Free energy of the Blume–Capel model on the kagome lattice with two types of bond

The infinite kagome lattice has sites A, B and C in each cell (x,y). With a bare letter meaning cell 0, the bonds of type 1 are the translates of A–B, A–C and B–C; those of type 2 are the translates of A–B(−1,0), A–C(0,−1) and B–C(1,−1). Each site has a spin σ = +1, 0 or −1. The Boltzmann weight has a factor (1/2)^(σᵢσⱼ) for each bond of type 1, (3/2)^(σᵢσⱼ) for each bond of type 2 and (3/2)^(σᵢ²) for each site. Z sums these weights on a box of N sites with free boundaries. Bound p = lim (ln Z)/N, which is −βf per site.

Bounds are rounded outwards (lower ones down, upper ones up). Gaps and percentages come from the printed numbers.

Label sublattices by x − y mod 3, and give the states +, 0, − independent probabilities (5/9, 2/9, 2/9) on A₀, A₂, B₁, B₂, C₀ and C₁; (1/9, 5/27, 19/27) on A₁, B₀ and C₂. By Gibbs–Bogoliubov, p is at least any state's entropy plus its mean log weight, here 0.9313 − 0.0947 ln(1/2) + 0.1911 ln(3/2) + (64/81) ln(3/2), so p ≥ 1.3947.

Order the sites by y, then x, then letter, and write the weight as a product of one factor W per site, which depends on that site and on a few earlier ones, its shield. Summing over the last site turns its W into a number R(shield), and so on backwards, so each site multiplies Z by between min R and max R. Moving a positive factor from some sites in one W to their translates in another leaves p unchanged, and can make R more even. Each site is numbered 0, and its shield 1, 2, … is the first k of its list.
A: B(−1,0), C(0,−1), C(1,−1), C(−1,0), C(2,−1), C(−2,0), C(3,−1)
B: A, C(1,−1), C(2,−1), C(−1,0), C(3,−1), C(−2,0), C(4,−1)
C: B, A, C(−1,0), C(2,−1), C(−2,0), C(1,−1), C(3,−1)
Shield states are listed up to reversing all spins.

With nothing moved, only the sites that interact with site 0 matter.
A: W = (3/2)^(σ₀² + σ₀σ₁ + σ₀σ₂), so R(++) = 27/8 + 1 + 2/3 = 121/24, R(+0) = R(0+) = 9/4 + 2 = 17/4, R(+−) = R(00) = 2×3/2 + 1 = 4.
B: W = (1/2)^(σ₀σ₁) · (3/2)^(σ₀² + σ₀σ₂), so R(++) = 9/8 + 1 + 2 = 33/8, R(+0) = 3/4 + 1 + 3 = 19/4, R(+−) = 1/2 + 1 + 9/2 = 6, R(0+) = 9/4 + 2 = 17/4, R(00) = 2×3/2 + 1 = 4.
C: W = (1/2)^(σ₀σ₁ + σ₀σ₂) · (3/2)^(σ₀²), so R(++) = 3/8 + 1 + 6 = 59/8, R(+0) = R(0+) = 3/4 + 1 + 3 = 19/4, R(+−) = R(00) = 2×3/2 + 1 = 4.
Hence 4 × 4 × 4 ≤ e^(3p) ≤ 121/24 × 6 × 59/8, and 1.386 ≤ p ≤ 1.803.

At k = 2, move factors from 1 of A to 0 of B; 2 of A to 0 of C; 2 of C to 0 of A; 1 of C to 0 of B; 1,2 of A to 0,2 of B and 1,2 of C to 0,1 of B.
A: W = (3/2)^(σ₀² + σ₀σ₁ + σ₀σ₂) · (16/17)^(σ₁² + σ₂²) · (7/6)^(σ₀²) · (8/9)^(σ₁σ₂), so R(++) = 3.1003 + 0.7874 + 0.6124 ≈ 4.500, R(+0) = R(0+) = 2.471 + 0.941 + 1.098 = 4.510, R(+−) = 2×1.7439 + 0.9965 ≈ 4.484, R(00) = 2×1.750 + 1 = 4.500.
B: W = (1/2)^(σ₀σ₁) · (3/2)^(σ₀² + σ₀σ₂) · (17/16)^(σ₀²) · (7/6)^(σ₀²) · (9/8)^(σ₀σ₂) · (11/8)^(σ₀σ₁), so R(++) = 2.157 + 1 + 1.603 = 4.760, R(+0) = 1.278 + 1 + 2.705 = 4.983, R(+−) = 0.7575 + 1 + 4.5639 ≈ 6.321, R(0+) = 3.138 + 1 + 1.102 = 5.240, R(00) = 2×1.8594 + 1 ≈ 4.719.
C: W = (1/2)^(σ₀σ₁ + σ₀σ₂) · (3/2)^(σ₀²) · (17/16)^(σ₀²) · (6/7)^(σ₁² + σ₂²) · (8/11)^(σ₁σ₂), so R(++) = 0.2129 + 0.5343 + 3.4063 ≈ 4.154, R(+0) = R(0+) = 0.683 + 0.857 + 2.732 = 4.272, R(+−) = 2×1.610 + 1.010 = 4.230, R(00) = 2×1.594 + 1 = 4.188.
Hence, rounding outwards, 4.484 × 4.718 × 4.153 ≤ e^(3p) ≤ 4.510 × 6.322 × 4.273, and 1.491 ≤ p ≤ 1.601.

At k = 3, move factors from 2 of B to 0 of C; 2 of C to 0 of A; 1 of C to 0 of B; 1,2 of A to 0,2 of B; 1,2 of B to 0,3 of A and 1,2 of C to 0,1 of B.
A: W = (3/2)^(σ₀² + σ₀σ₁ + σ₀σ₂) · (6/5)^(σ₀²) · (17/20)^(σ₁σ₂) · (19/22)^(σ₀σ₃), so R(+++) = 4.610, R(++0) = 4.973, R(++−) = 5.423, R(+0+) = R(0++) = 4.721, R(+00) = R(0+0) = 4.900, R(+0−) = R(0+−) = 5.163, R(+−+) = R(+−−) = 1.829 + 1.176 + 2.452 = 5.457, R(+−0) = 5.412, R(00+) = 4.639, R(000) = 2×1.800 + 1 = 4.600.
B: W = (1/2)^(σ₀σ₁) · (3/2)^(σ₀² + σ₀σ₂) · (17/19)^(σ₂²) · (6/5)^(σ₀²) · (20/17)^(σ₀σ₂) · (22/19)^(σ₁σ₂) · (15/11)^(σ₀σ₁) · (16/17)^(σ₀²σ₁²), so R(+++) = R(++0) = R(++−) = 2.11178 + 1.03601 + 1.45870 ≈ 4.606, R(+0+) = R(+00) = R(+0−) = 1.155 + 1 + 2.485 = 4.640, R(+−+) = R(+−0) = R(+−−) = 0.506 + 0.773 + 3.388 = 4.667, R(0++) = R(0+0) = R(0+−) = 2.8421 + 0.8947 + 0.9126 ≈ 4.649, R(00+) = R(000) = 2×1.800 + 1 = 4.600.
C: W = (1/2)^(σ₀σ₁ + σ₀σ₂) · (3/2)^(σ₀²) · (19/17)^(σ₀²) · (5/6)^(σ₁² + σ₂²) · (11/15)^(σ₁σ₂) · (17/16)^(σ₁²σ₂²), so R(+++) = R(++0) = R(++−) = 0.227 + 0.541 + 3.628 = 4.396, R(+−+) = R(+−0) = R(+−−) = 2×1.687 + 1.006 = 4.380, R(00+) = R(000) = 2×1.6765 + 1 = 4.353, and otherwise R = 4.326.
Hence, rounding outwards, 4.600 × 4.600 × 4.325 ≤ e^(3p) ≤ 5.458 × 4.667 × 4.397, and 1.505 ≤ p ≤ 1.573.

Next, arbitrary moved factors are optimized for each side separately, the lower one by a local search. The upper bound is then the Markov entropy decomposition, which replaces the entropy per site by that of a site given its shield. Gaps are relative to Δ = p − 1.3689, the gain over uniformly random states, which is 0.173 at the midpoint of the best bounds.
k | shield states | p ≥ | p ≤ | gap/Δ | time
2 | 15 | 1.501 | 1.578 | 45% | 0.1 s
3 | 42 | 1.533 | 1.550 | 9.8% | 0.1 s
4 | 123 | 1.5382 | 1.5442 | 3.5% | 0.1 s
5 | 366 | 1.5397 | 1.5428 | 1.8% | 0.2 s
6 | 1,095 | 1.54096 | 1.54190 | 0.54% | 2 s
7 | 3,282 | 1.541386 | 1.541473 | 0.050% | 27 s

Adding C(3,−1) for A, C(4,−1) for B and C(3,−1) for C at k = 7 divides the gap by 11, while adding C(2,−1) for A, C(3,−1) for B and C(−2,0) for C at k = 5 removes 48% of it. The Bethe approximation, 1.5772, lies 21% of Δ above the best upper bound. At k = 5, the upper bound is 1.803 with nothing moved, 1.7390 with one-site factors, 1.5441 with pairs and 1.5428 with triples, as with all factors.

The local distribution that attains the k = 7 upper bound has, uncertified, ⟨σᵢσⱼ⟩ = −0.238 on type 1, ⟨σᵢσⱼ⟩ = 0.316 on type 2 and ⟨σᵢ²⟩ = 0.812, against −0.095, 0.191 and 0.790 in the product state. With the weight (3/2)^(σᵢ²) changed to w^(σᵢ²), the bounds on p are these.
w | product state ≥ | k = 5 ≥ | k = 5 ≤
8/7 | 1.190 | 1.3256 | 1.3281
5/4 | 1.255 | 1.3947 | 1.3974
4/3 | 1.304 | 1.4454 | 1.4482
3/2 | 1.394 | 1.5397 | 1.5428
5/3 | 1.478 | 1.6260 | 1.6293
2 | 1.628 | 1.7791 | 1.7827
3 | 1.980 | 2.1344 | 2.1385